Critical couplings of the finite-range well r(1 − r³)² in two dimensions, from Birman–Schwinger traces

In the continuum in two dimensions, H = −∇² − g v(r) (ħ = 1, mass ½), with v(r) = r(1 − r³)² for r < 1 and v = 0 beyond. Bound states with |m| = 1 appear at couplings g₁ < g₂ < …. Bound the first two from the sums Tₙ = Σⱼ gⱼ⁻ⁿ, then repeat for |m| = 2 and for |m| = 3.

Bounds are rounded outwards (lower ones down, upper ones up). Percentages come from the printed numbers.

At zero energy the radial function is r f, with f″ + 3f′/r = −g v f and f(0) = 1. It joins 1/r at r = 1 when the Jost function D(g) = f(1) + f′(1)/2 vanishes. In f = Σ(−g)ⁿfₙ, with f₀ = 1, the step from v fₙ to fₙ₊₁ turns r^p into r^(p+2)/((p + 2)(p + 4)). With D = Σ(−g)ⁿdₙ, so that dₙ₊₁ = ∫₀¹ r v fₙ dr/2:

v f₀ = r − 2r⁴ + r⁷
f₁ = r³/15 − r⁶/24 + r⁹/99
d₁ = 1/6 − 1/6 + 1/18 = 1/18 ≈ 0.05555556
v f₁ = r⁴/15 − 7r⁷/40 + 317r¹⁰/1980 − 49r¹³/792 + r¹⁶/99
f₂ = r⁶/720 − 7r⁹/3960 + 317r¹²/332640 − 49r¹⁵/201960 + r¹⁸/35640
d₂ = 1/180 − 7/720 + 317/47520 − 49/23760 + 1/3564 = 103/142560 ≈ 0.0007225028
d₃ = 52537/12825267840, d₄ ≈ 1.294702×10⁻⁸, d₅ ≈ 2.605406×10⁻¹¹

Decimals are shown rounded, and later steps use unrounded values. D is the determinant Π(1 − g/gⱼ) of a positive kernel, so T₁ = d₁, T₂ = d₁T₁ − 2d₂, and so on by Newton's identities:

T₂ = 1/324 − 103/71280 = 13/7920 ≈ 0.001641414
T₃ = 13/142560 − 103/2566080 + 52537/4275089280 = 3343/52778880 ≈ 0.00006333973
T₄ ≈ 3.5188739×10⁻⁶ − 1.1859263×10⁻⁶ + 2.275759×10⁻⁷ − 5.17881×10⁻⁸ ≈ 2.508735×10⁻⁶
T₅ ≈ 9.974588×10⁻⁸

Positivity means Tₙ^(−1/n) < g₁ < Tₙ₋₁/Tₙ. By Bonferroni's inequalities, the first zero of D cut off at order n is a lower bound for odd n and an upper one for even n. A validated node count gives 25.132418 < g₁ < 25.132419, and brackets give each printed bound's relative error, from the middle of that interval.

n | Tₙ^(−1/n) | Tₙ₋₁/Tₙ | zero at order n
1 | 18.0 (28%) | none | 18.0 (28%)
2 | 24.68 (1.8%) | 33.9 (35%) | 28.8 (15%)
3 | 25.086 (0.18%) | 25.92 (3.1%) | 24.95 (0.73%)
4 | 25.1267 (0.023%) | 25.25 (0.47%) | 25.1421 (0.039%)
5 | 25.13165 (0.0031%) | 25.152 (0.078%) | 25.13207 (0.0014%)

Four traces also define a 2×2 Ritz problem, (T₁ − gT₂)(T₃ − gT₄) = (T₂ − gT₃)², or g² − 334.1828g + 7783.059 = 0. Its roots G₁ ≈ 25.1883 and G₂ ≈ 308.99 give g₁ ≤ 25.189, 2.1 times closer than T₃/T₄, and g₂ ≤ 309. Taking G₂⁻⁴ ≈ 1.10×10⁻¹⁰ out of T₄ raises that trace's bound from 25.12674 to g₁ ≥ 25.12702, which removes 4.9% of its error. Taking G₁⁻² ≈ 0.0015762 out of T₂ gives g₂ ≥ 123, which is 16% below the node count's g₂ ≈ 145.97.

For |m| = 2, the divisor is (p + 2)(p + 6) and D = f(1) + f′(1)/4:
v f₀ = r − 2r⁴ + r⁷
f₁ = r³/21 − r⁶/30 + r⁹/117
d₁ = 1/12 − 1/12 + 1/36 = 1/36 ≈ 0.02777778
v f₁ = r⁴/21 − 9r⁷/70 + 503r¹⁰/4095 − 59r¹³/1170 + r¹⁶/117
f₂ = r⁶/1260 − r⁹/910 + 503r¹²/786240 − 59r¹⁵/333450 + r¹⁸/46332
d₂ = 1/504 − 1/280 + 503/196560 − 59/70200 + 1/8424 = 737/2948400 ≈ 0.0002499661
d₃ ≈ 1.105446×10⁻⁶, d₄ ≈ 2.899448×10⁻⁹
T₂ = 1/1296 − 737/1474200 = 89/327600 ≈ 0.0002716728
T₃ = 89/11793600 − 737/106142400 + 2059927/621145324800 = 6011/1533692160 ≈ 3.919300×10⁻⁶
T₄ ≈ 1.0886945×10⁻⁷ − 6.790898×10⁻⁸ + 3.070682×10⁻⁸ − 1.159779×10⁻⁸ ≈ 6.006950×10⁻⁸
Then g² − 630.0835g + 36587.85 = 0, so 63.87 ≤ g₁ ≤ 64.72 and, from T₂, 174 ≤ g₂ ≤ 566.

For |m| = 3, the divisor is (p + 2)(p + 8) and D = f(1) + f′(1)/6:
v f₀ = r − 2r⁴ + r⁷
f₁ = r³/27 − r⁶/36 + r⁹/135
d₁ = 1/18 − 1/18 + 1/54 = 1/54 ≈ 0.01851852
v f₁ = r⁴/27 − 11r⁷/108 + r¹⁰/10 − 23r¹³/540 + r¹⁶/135
f₂ = r⁶/1944 − 11r⁹/14580 + r¹²/2160 − 23r¹⁵/170100 + r¹⁸/58320
d₂ = 1/972 − 11/5832 + 1/720 − 23/48600 + 1/14580 = 37/291600 ≈ 0.0001268861
d₃ = 4241/9258883200, d₄ ≈ 1.023006×10⁻⁹
T₂ = 1/2916 − 37/145800 = 13/145800 ≈ 0.00008916324
T₃ = 13/7873200 − 37/15746400 + 4241/3086294400 = 139/205752960 ≈ 6.755674×10⁻⁷
T₄ ≈ 1.25105081×10⁻⁸ − 1.13135795×10⁻⁸ + 8.4823445×10⁻⁹ − 4.0920249×10⁻⁹ ≈ 5.587248×10⁻⁹
Then g² − 1034.605g + 109138.2 = 0, so 115.67 ≤ g₁ ≤ 119.3 and, from T₂, 230 ≤ g₂ ≤ 916.

In these two cases node counts give g₁ ≈ 63.992 and 116.27, and g₂ ≈ 221.88 and 310.68, so g₂/g₁ goes from 5.81 to 3.47 and 2.67. Bargmann's 1/T₁ now falls short of g₁ by 44% and 54%, and T₂^(−1/2) by 5.2% and 8.9%. Since 119.3 < 123, the first |m| = 3 level binds before the second |m| = 1 level.